Raising a lower bound with batches of operators: the π electrons of the molecule CC(=S)C#N with its C4–N bond stretched to 2.10 Å

The molecule C₃H₃NS (SMILES CC(=S)C#N, with its heavy atoms numbered from the left), with its C4–N bond stretched from 1.15 to 2.10 Å. Bond lengths in Å: C2–S 1.63; C2–C4 1.41. We keep 4 electrons in 4 localized RHF/6-31G orbitals, and freeze the other 40. Filled in the mean field: 1 = π(C2–C4), 2 = π(C2–S). Empty: 3 = π*(S–C2–C4), 4 = p(N).

Let a_p and b_p remove an up and a down electron from orbital p, and E_pq = a_p†a_q + b_p†b_q. Then H = Σ h_pq E_pq + ½ Σ (pq|rs) (E_pq E_rs − δ_qr E_ps) is defined by these rounded integrals, with h_pq = h_qp and (pq|rs) = (qp|rs) = (rs|pq). Any others are set to zero. That can drop small repulsion integrals, apart from their mean field, which we add to h. With that and the rounding, this H is only a model of the active space. Energies are in millihartree.
h11 = −1288, h22 = −1208, h33 = −1037, h44 = −811, h12 = −103, h13 = 16, h14 = 123, h23 = 59, h24 = −43, h34 = −9
(11|11) = 436, (11|22) = 229, (11|33) = 361, (11|44) = 279, (22|22) = 393, (22|33) = 329, (22|44) = 157, (33|33) = 459, (33|44) = 186, (44|44) = 617
(12|12) = 16, (13|13) = 83, (14|14) = 61, (23|23) = 72, (24|24) = 23, (34|34) = 10
(11|12) = 6, (11|13) = 56, (11|14) = −64, (11|23) = −63, (11|24) = −5, (11|34) = −36, (22|12) = 17, (22|13) = −46, (22|14) = −27, (22|23) = 39, (22|24) = 44, (22|34) = 20, (33|12) = 43, (33|13) = −53, (33|14) = −60, (33|23) = −72, (33|24) = 20, (33|34) = −3, (44|12) = −31, (44|13) = 42, (44|14) = 106, (44|23) = −18, (44|24) = −79, (44|34) = −16
(12|13) = −29, (12|14) = −9, (12|23) = −21, (12|24) = 5, (12|34) = 4, (13|14) = −14, (13|23) = 16, (13|24) = −7, (13|34) = −24, (14|23) = 11, (14|24) = −26, (14|34) = 10, (23|24) = 17, (23|34) = 10, (24|34) = 5

E₀ is the lowest energy of this finite-basis H for 4 electrons with total spin 0. ⟨H⟩ is linear in the moments γ_pq = ⟨E_pq⟩ and Γ(pq|rs) = ⟨E_pq E_rs⟩ − δ_qr γ_ps, the spin-free one- and two-electron reduced density matrices (RDMs). As H is real, we can take the state to be real, with γ_pq = γ_qp and Γ(pq|rs) = Γ(rs|pq) = Γ(qp|sr). Minimizing ⟨H⟩ over all values of the moments that meet a chosen set of necessary conditions is a semidefinite program, and gives a lower bound (the variational 2-RDM method, or bootstrap).

Our operators are the excitations E_pq, the triplet excitations M_pq = √6 b_p†a_q, the singlet pairs S_pq = b_q a_p + b_p a_q, the triplet pairs T_pq = √6 a_q a_p, the hole pairs S† and T†, and c_p = √2 a_p and c†. The square roots only clear fractions. Averaging a state over all directions of its spin leaves γ and Γ unchanged, so we always do so, for trial states too. Then γ and Γ determine the averages of our operators' products.

The N-representability conditions that we impose are:
- Sum rules, two for the number of electrons and one for the total spin: Σ γ_pp = 4, Σ_r Γ(pq|rr) = 3γ_pq and Σ_r Γ(pr|rq) = 0.
- Box bounds: 0 ≤ γ_pp ≤ 2, 0 ≤ Γ(pp|qq) ≤ 4, and any other γ is within ±1 and Γ within ±2.
- ⟨A†A⟩ ≥ 0 for each single operator A above.
- The square O†O has ⟨O†O⟩ ≥ 0 for every real combination O of the operators in a chosen basis, so that their moment matrix ⟨A†B⟩ is positive semidefinite. It has a block for each type of operator, and the constant 1 counts as type E. Complete blocks give the P (S, T), Q (S†, T†) and G (E, M) conditions.

This H is small enough to diagonalize, so we do that first. To make a trial state, we take the main kets of the exact lowest state, and optimize and round their amplitudes. This trial state, which we don't normalize, gives an upper bound. In its kets, pq creates the singlet pair a_p†b_q† + a_q†b_p†, and pp creates a_p†b_p†.
ψ = 100|11 22⟩ − 21|11 24⟩ + 20|14 22⟩ − 18|22 44⟩ − 13|12 44⟩ − 11|11 33⟩ − 10|11 44⟩ − 9|11 34⟩ − 8|22 33⟩ − 5|11 23⟩ + 5|13 24⟩ + 5|22 34⟩ + 4|24 33⟩ + 4|33 44⟩ + 3|12 33⟩ − 3|14 33⟩ − 2|14 23⟩ + 2|23 44⟩
Its energy is U ≈ −3322.346, and its correlation energy, counted from its first ket, is 43. The orbitals hold 1.82, 1.82, 0.07 and 0.28 electrons, each rounded separately. By the gap we mean U minus the lower bound, and by a gain or loss a rise or fall of the lower bound. We also solve with complete blocks beforehand, and use that bound and E₀ to judge our progress and decide when to stop.

We start with these operators in the basis:
Complete blocks: S†, T†
The bound is then −3662.

For a large molecule, one solve for each operator is too slow, so here we add batches of up to 3. A candidate is an operator or small group that would give its block a negative eigenvalue at the minimizer, and its square is that of the lowest eigenvector. In each round we shortlist up to 80 candidates, by cheap estimates that use ψ. Choices are made before rounding, and ties or very near ties are broken arbitrarily. Gains, losses and computed bounds follow from the rounded gaps, so a very small gain or loss shows as zero. Moments, matrix entries, weights and other diagnostics are each rounded from unrounded values, so they can disagree in the last digits, or show as zero when small. Numbers are computed in floating point unless they are called proved. Proved bounds are rounded outwards, and the windows between them come from the printed numbers, as do percentages. By the minimizer we mean the optimal moments, taken near their analytic centre if they aren't unique.

If a square averages to −v at the minimizer, forcing it up to zero should raise the bound by about kv²/2, where k is its stiffness. A new operator often gains more than that, since it allows other squares too. One extra solve gives the stiffness of every square: 1/k = gᵀ(∇²Φ)⁻¹g, where g is the gradient of that average with respect to the independent moments, and Φ = −μ Σ log det is the interior-point solver's barrier, summed over the blocks and scalar inequalities, at the central path's point with μ = gap/200.

Candidates can overlap, if they push the minimizer the same way. With C_ij = g_iᵀ(∇²Φ)⁻¹g_j, the overlap of two is C_ij/√(C_ii C_jj), and a batch's joint estimate is the maximum of w·v − wᵀCw/2 over weights w ≥ 0. We fill batches in several ways: by violation per operator, by estimate per operator, by whatever adds most to the joint estimate per operator, and by estimate within each of the two most promising blocks, if that gives a full batch that is new. To offset the factors √6, we divide the violations in blocks M, T and T† by 3 before comparing them. We then solve again for each batch and keep the best. The gains of single candidates and pairs are shown only for comparison, and the pairs are mostly those with the lowest and highest overlaps.

The dual solution is a certificate: it writes ⟨H⟩ as the bound plus nonnegative terms, such as weighted squares. A term's slack is its value in ψ, so the slacks add up to the gap and show where the bound, or ψ, falls short. In a tight certificate, an operator's square can therefore have a large weight only if the operator nearly annihilates ψ. A certificate's split into squares isn't unique, so squares that we quote in different places can come from different splits.

Round 1. The gap is 340.
The off-diagonal moments that lower the minimizer's energy most, relative to ψ, are γ14 = −0.46 (0.22 in ψ; coefficient 246 in ⟨H⟩, counting every term with this moment), Γ(14|44) = −0.69 (−0.10 in ψ; coefficient 212 in ⟨H⟩) and Γ(11|23) = 0.70 (−0.10 in ψ; coefficient −126 in ⟨H⟩).
The candidates in any of the batches:
add | lowest eigenvector of the enlarged matrix | eigenvalue −v | eigenvector's square in ψ | k | kv²/2 | gain
M41, M42, M43 | 0.8 M43 − 0.4 M41 − 0.4 M42 | −1.9 | 2.1 | 24 | 43 | 36
S14, S44 | 0.8 S44 + 0.6 S14 | −1.1 | 0.05 | 160 | 97 | 95
S33, S44 | 0.7 S33 − 0.7 S44 | −1.2 | 0.11 | 14 | 10 | 5
Some pairs of them:
one | other | overlap | gain from both
M41, M42, M43 | S14, S44 | −0.09 | 120
M41, M42, M43 | S33, S44 | −0.01 | 38
The batches:
filled by | candidates | sum of estimates | joint estimate | gain
most violated | S33, S44 | 10 | 11 | 5
highest estimates | S14, S44 | 97 | 102 | 95
best joint estimate | S14, S44 | 97 | 102 | 95
block M only | M41, M42, M43 | 43 | 45 | 36
We keep S14 and S44. The new certificate has S14 in the square of S44 + 0.65 S14, with weight 99.

Round 2. The gap is 245.2.
Off the diagonal, the energy is lowered most by γ14 = −0.26 (0.22 in ψ; coefficient 246 in ⟨H⟩), Γ(11|23) = 0.78 (−0.10 in ψ; coefficient −126 in ⟨H⟩) and Γ(23|33) = 0.66 (0.01 in ψ; coefficient −144 in ⟨H⟩).
The candidates in any of the batches:
add | eigenvector | −v | in ψ | k | kv²/2 | gain
M41, M43 | 0.9 M43 − 0.3 M41 | −0.45 | 0.73 | 72 | 7.3 | 9.7
S12 | 0.7 S44 + 0.5 S14 − 0.5 S12 | −0.37 | 0.30 | 440 | 30 | 17.2
S23 | 0.6 S23 − 0.6 S44 − 0.5 S14 | −0.39 | 0.054 | 150 | 11 | 7.4
S24 | 0.7 S44 − 0.6 S24 + 0.4 S14 | −1.1 | 0.03 | 150 | 91 | 52.5
S33 | 0.7 S33 − 0.6 S44 − 0.3 S14 | −1.2 | 0.04 | 18 | 13 | 16.7
Some pairs of them:
one | other | overlap | gain from both
M41, M43 | S12 | 0.02 | 24.1
M41, M43 | S23 | −0.25 | 20.1
S12 | S33 | 0.48 | 37.8
S23 | S24 | 0.41 | 53.8
The batches:
filled by | candidates | sum of estimates | joint estimate | gain
most violated | S33; S24; S23 | 115 | 94 | 77.9
highest estimates | S24; S12; S33 | 134 | 94 | 82.5
best joint estimate | S24; M41, M43 | 98.3 | 117 | 62.5
We keep S12, S24 and S33.

Round 3. The gap is 162.7.
The candidates in any of the batches:
add | eigenvector | −v | in ψ | k | kv²/2 | gain
E13, E33, E44 | 0.7 E13 − 0.6 E33 + 0.3 E44 | −0.67 | 0.074 | 230 | 52 | 29.6
S11 | 0.8 S33 + 0.5 S11 − 0.3 S14 − 0.2 S12 + … | −0.93 | 0.48 | 84 | 36 | 33.1
S13 | 0.7 S13 − 0.7 S33 − 0.1 S44 + 0.1 S14 + … | −1.3 | 0.10 | 47 | 40 | 30.3
S22 | 0.9 S33 − 0.3 S12 − 0.2 S14 + 0.2 S22 + … | −0.12 | 0.19 | 320 | 2.3 | 3.2
S34 | 0.8 S34 − 0.5 S44 + 0.3 S33 + 0.2 S14 + … | −0.78 | 0.14 | 16 | 4.9 | 10.8
Some pairs of them:
one | other | overlap | gain from both
E13, E33, E44 | S11 | 0.56 | 45.9
E13, E33, E44 | S13 | 0.89 | 36.0
S11 | S13 | 0.70 | 42.7
S13 | S22 | −0.32 | 43.8
The batches:
filled by | candidates | sum of estimates | joint estimate | gain
most violated | S13; S11; S34 | 80.9 | 48 | 70.8
highest estimates | S13; S11; S34 | 80.9 | 48 | 70.8
best joint estimate | S13; S22; S11 | 78.3 | 60 | 56.1
block E only | E13, E33, E44 | 52 | 50 | 29.6
We keep S11, S13 and S34. To see why S44 and S11 go together, note that S44|22 44⟩ = S11|11 22⟩. These kets have amplitudes −18 and 100 in ψ, so they cancel in S44 + 0.18 S11. Its square averages to 0.15 in ψ, against 0.24 for S44 alone. The new certificate has S11 in the square of S44 + 0.83 S33 − 0.39 S34 + 0.32 S11 + …, with weight 36, and its cross terms with S11 supply 38 of the coefficient 83 of Γ(13|13) in ⟨H⟩.

Round 4. The gap is 91.9.
Terms with most slack, taking at most one from each block: the square of T12† − 0.88 T14† − 0.87 T24† − 0.67 T34† + … with weight 14 has 28; the square of S12† − 0.98 S13† − 0.97 S23† + 0.76 S22† + … with weight 31 has 23; the square of S33 − 0.39 S13 + 0.36 S44 − 0.3 S12 + … with weight 43 has 11.
Off the diagonal, the energy is lowered most by Γ(23|33) = 0.48 (0.01 in ψ; coefficient −144 in ⟨H⟩), Γ(11|23) = 0.40 (−0.10 in ψ; coefficient −126 in ⟨H⟩), γ14 = −0.03 (0.22 in ψ; coefficient 246 in ⟨H⟩) and Γ(13|44) = −0.58 (−0.03 in ψ; coefficient 84 in ⟨H⟩).
The candidates in any of the batches:
add | eigenvector | −v | in ψ | k | kv²/2 | gain
E23, E33, E44 | 0.7 E23 − 0.6 E33 + 0.5 E44 | −0.43 | 0.12 | 190 | 18 | 15.4
S22 | 0.8 S33 + 0.5 S22 + 0.3 S24 − 0.1 S12 + … | −0.51 | 0.34 | 120 | 16 | 16.3
S23 | 0.7 S23 − 0.6 S33 + 0.2 S34 − 0.1 S11 + … | −0.91 | 0.033 | 90 | 37 | 36.1
Some pairs of them:
one | other | overlap | gain from both
E23, E33, E44 | S22 | 0.08 | 25.8
E23, E33, E44 | S23 | 0.51 | 36.6
S22 | S23 | 0.42 | 43.0
The batches:
filled by | candidates | sum of estimates | joint estimate | gain
most violated | S23; S22 | 53 | 39 | 43.0
highest estimates | S23; S22 | 53 | 39 | 43.0
best joint estimate | S23; S22 | 53 | 39 | 43.0
block E only | E23, E33, E44 | 18 | 18 | 15.4
We keep S22 and S23. Note that S33|11 33⟩ = S22|11 22⟩. These kets have amplitudes −11 and 100 in ψ, so they cancel in S33 + 0.11 S22. Its square averages to 0.037 in ψ, against 0.082 for S33 alone. The new certificate has S22 in the square of S33 − 0.81 S13 + 0.37 S44 + 0.27 S22 + …, with weight 39, and its cross terms with S22 supply 42 of the coefficient 72 of Γ(23|23) in ⟨H⟩.

Round 5. The gap is 48.9.
Terms with most slack: the square of T12† − 0.42 T34† − 0.35 T24† − 0.31 T14† + … with weight 24 has 25; the square of S23 − 0.49 S13 − 0.39 S33 + 0.38 S34 + … with weight 57 has 5.
The candidates in any of the batches:
add | eigenvector | −v | in ψ | k | kv²/2 | gain
E11, E13, E22 | 0.6 E22 − 0.6 E11 − 0.5 E13 | −0.36 | 0.13 | 160 | 10 | 10.5
The batches:
filled by | candidates | sum of estimates | joint estimate | gain
most violated | E11, E13, E22 | 10 | 10 | 10.5
highest estimates | E11, E13, E22 | 10 | 10 | 10.5
best joint estimate | E11, E13, E22 | 10 | 10 | 10.5
We keep E11, E13 and E22. Note that E22|11 22⟩ = E11|11 22⟩. So this ket of ψ is annihilated by E22 − E11. Its square averages to 0.39 in ψ, against 3.5 for E22 alone. The new certificate has E11 in the square of E13 − 0.82 E22 + 0.82 E11, with weight 33, and its cross terms with E11 supply 55 of the coefficient 112 of Γ(11|13) in ⟨H⟩.

Round 6. The gap is 38.4.
Slack in each block or other part of the certificate, leaving out any that rounds to zero: E 6.9, S 8.0, S† 4.2, T† 19.3.
The candidates in any of the batches:
add | eigenvector | −v | in ψ | k | kv²/2 | gain
E23 | 0.5 E22 − 0.5 E13 − 0.5 E11 + 0.5 E23 | −0.064 | 0.064 | 360 | 0.7 | 3.5
E24, E31 | 0.6 E13 − 0.6 E24 − 0.4 E22 + 0.4 E31 + … | −0.22 | 0.19 | 220 | 5.3 | 8.8
E31 | 0.7 E13 + 0.5 E11 − 0.5 E22 + 0.2 E31 | −0.077 | 0.093 | 1100 | 3.3 | 4.5
E42 | 0.9 E13 − 0.3 E42 − 0.2 E22 + 0.2 E11 | −0.17 | 0.17 | 220 | 3.2 | 8.5
E44 | 0.7 E13 − 0.5 E22 + 0.5 E11 + 0.3 E44 | −0.052 | 0.082 | 600 | 0.8 | 2.5
M22, M41, M44 | 0.7 M22 + 0.7 M44 − 0.1 M41 | −0.019 | 0.10 | 46 | <0.1 | 0.0
Some pairs of them:
one | other | overlap | gain from both
E23 | E42 | −0.58 | 17.8
E23 | E44 | 0.53 | 5.3
E31 | E44 | 0.44 | 6.7
E31 | M22, M41, M44 | 0.20 | 4.5
The batches:
filled by | candidates | sum of estimates | joint estimate | gain
most violated | E42; E24, E31 | 8.5 | 6.4 | 15.2
highest estimates | E42; E31; E44 | 7.3 | 7.5 | 15.4
best joint estimate | E42; E23; E31 | 7.2 | 12 | 20.5
block M only | M22, M41, M44 | 0.0 | <0.1 | 0.0
We keep E23, E31 and E42.

Round 7. The gap is 17.89.
Slack by part: single operators 0.7, E 5.9, S 3.2, S† 3.1, T† 5.0.
The candidates in any of the batches:
add | eigenvector | −v | in ψ | k | kv²/2 | gain
E14, E32, E41 | 0.6 E23 + 0.6 E14 + 0.3 E41 + 0.3 E32 + … | −0.30 | 0.089 | 66 | 3.0 | 4.34
M12, M21, M22 | 0.7 M12 + 0.6 M22 + 0.4 M21 | −0.085 | 0.14 | 67 | 0.24 | 0.29
Some pairs of them:
one | other | overlap | gain from both
E14, E32, E41 | M12, M21, M22 | 0.38 | 4.34
The batches:
filled by | candidates | sum of estimates | joint estimate | gain
most violated | E14, E32, E41 | 3.0 | 3.0 | 4.34
highest estimates | E14, E32, E41 | 3.0 | 3.0 | 4.34
best joint estimate | E14, E32, E41 | 3.0 | 3.0 | 4.34
block M only | M12, M21, M22 | 0.24 | 0.24 | 0.29
We keep E14, E32 and E41. Note that E23|11 33⟩ = E32|11 22⟩. These kets have amplitudes −11 and 100 in ψ, so they cancel in E23 + 0.11 E32. Its square averages to 0.040 in ψ, against 0.061 for E23 alone. The new certificate has E32 in the square of E23 + 0.53 E14 − 0.24 E11 + 0.2 E32 + …, with weight 21, and its cross terms with E32 supply 4.5 of the coefficient 22 of Γ(14|23) in ⟨H⟩.

Round 8. The gap is 13.55.
Terms with most slack: the square of E13 + 0.45 E11 − 0.45 E22 − 0.34 E23 + … with weight 80 has 4.0; the square of T24† + 0.84 T23† + 0.79 T14† + 0.33 T13† + … with weight 19 has 2.9; the square of S33 − 0.43 S13 − 0.21 S23 − 0.18 S14 + … with weight 72 has 1.7.
Off the diagonal, the energy is lowered most by Γ(13|13) = −0.25 (−0.15 in ψ; coefficient 83 in ⟨H⟩), Γ(11|23) = −0.05 (−0.10 in ψ; coefficient −126 in ⟨H⟩) and Γ(13|44) = −0.10 (−0.03 in ψ; coefficient 84 in ⟨H⟩).
The candidates in any of the batches:
add | eigenvector | −v | in ψ | k | kv²/2 | gain
E21, E24 | 0.5 E21 + 0.4 E13 − 0.4 E24 + 0.4 E23 + … | −0.070 | 0.032 | 800 | 2.0 | 3.12
E21, E34 | 0.5 E21 − 0.5 E34 + 0.4 E23 + 0.4 E14 + … | −0.10 | 0.013 | 240 | 1.2 | 2.48
E43 | 0.8 E43 − 0.3 E23 − 0.3 E11 + 0.3 E22 + … | −0.055 | 0.023 | 570 | 0.86 | 1.32
Some pairs of them:
one | other | overlap | gain from both
E21, E24 | E43 | 0.34 | 4.15
E21, E34 | E43 | 0.69 | 2.88
The batches:
filled by | candidates | sum of estimates | joint estimate | gain
most violated | E43; E21, E34 | 2.06 | 1.3 | 2.88
highest estimates | E21, E24; E43 | 2.86 | 2.2 | 4.15
best joint estimate | E21, E24; E43 | 2.86 | 2.2 | 4.15
We keep E21, E24 and E43. The new certificate has E24 in the square of E13 + 0.54 E21 − 0.53 E22 − 0.51 E24 + …, with weight 44, and its cross terms with E24 supply 24 of the coefficient 88 of Γ(22|24) in ⟨H⟩.

With 22 operators added, the bound is −3331.75 and the gap is 9.40. We stop here to keep the program small.

Gains from completing one block: E → 1.03; M → 3.05; T → 0.00.
Completing every block, which gives all of P, Q and G, would leave a gap of 3.56. Adding the T1 and T2 conditions as well, ⟨O†O + OO†⟩ ≥ 0 for every cubic O, would leave 0.135.

Call an orbital full if it holds over 1.5 electrons in ψ, empty if under 0.5, and otherwise half-full. This is what the bound loses when a whole class of operators is taken out of the basis, leaving aside the constant and any linear operators:
block | takes electrons from | puts them into | operators | loss
E | full | full | 3 | 35.7
E | empty | full | 4 | 34.3
E | full | empty | 4 | 23.2
E | empty | empty | 1 | 1.03
S | full, full | – | 3 | 18.10
S | empty, full | – | 4 | 228.8
S | empty, empty | – | 3 | 262.1
S† | – | full, full | 3 | 42.5
S† | – | empty, full | 4 | 15.43
S† | – | empty, empty | 3 | 10.12
T† | – | full, full | 1 | 0.42
T† | – | empty, full | 4 | 1.03
T† | – | empty, empty | 1 | 0.06

The sum-of-squares certificate for the conditions that we chose, rounded to rational numbers and verified in exact arithmetic, proves E₀ ≥ −3331.75. These are some of its main squares:
weight | operator | slack
122 | S44 + 0.55 S14 − 0.35 S24 − 0.08 S12 + … | 0.03
72 | E13 − 0.53 E22 + 0.51 E11 − 0.31 E24 + … | 2.4
71 | S33 − 0.5 S13 − 0.32 S23 − 0.15 S14 + … | 1.3
69 | S23† + 0.64 S13† − 0.41 S12† + 0.29 S22† + … | 0.3
48 | S22† + 0.5 S12† − 0.34 S13† + 0.19 S33† + … | 0.6
20 | S11† − 0.75 S12† + 0.36 S13† + 0.26 S44† + … | 0.2
Since E13 takes an electron from the nearly empty π*(S–C2–C4), it nearly annihilates ψ, and its square averages to only 0.046 there.

With the trial state, we have proved −3331.75 ≤ E₀ ≤ −3322.34, a window of 9.41, or 22% of ψ's correlation energy. Our earlier diagonalization gave E₀ ≈ −3322.48, so the lower bound is off by 9.27 and the upper by 0.14.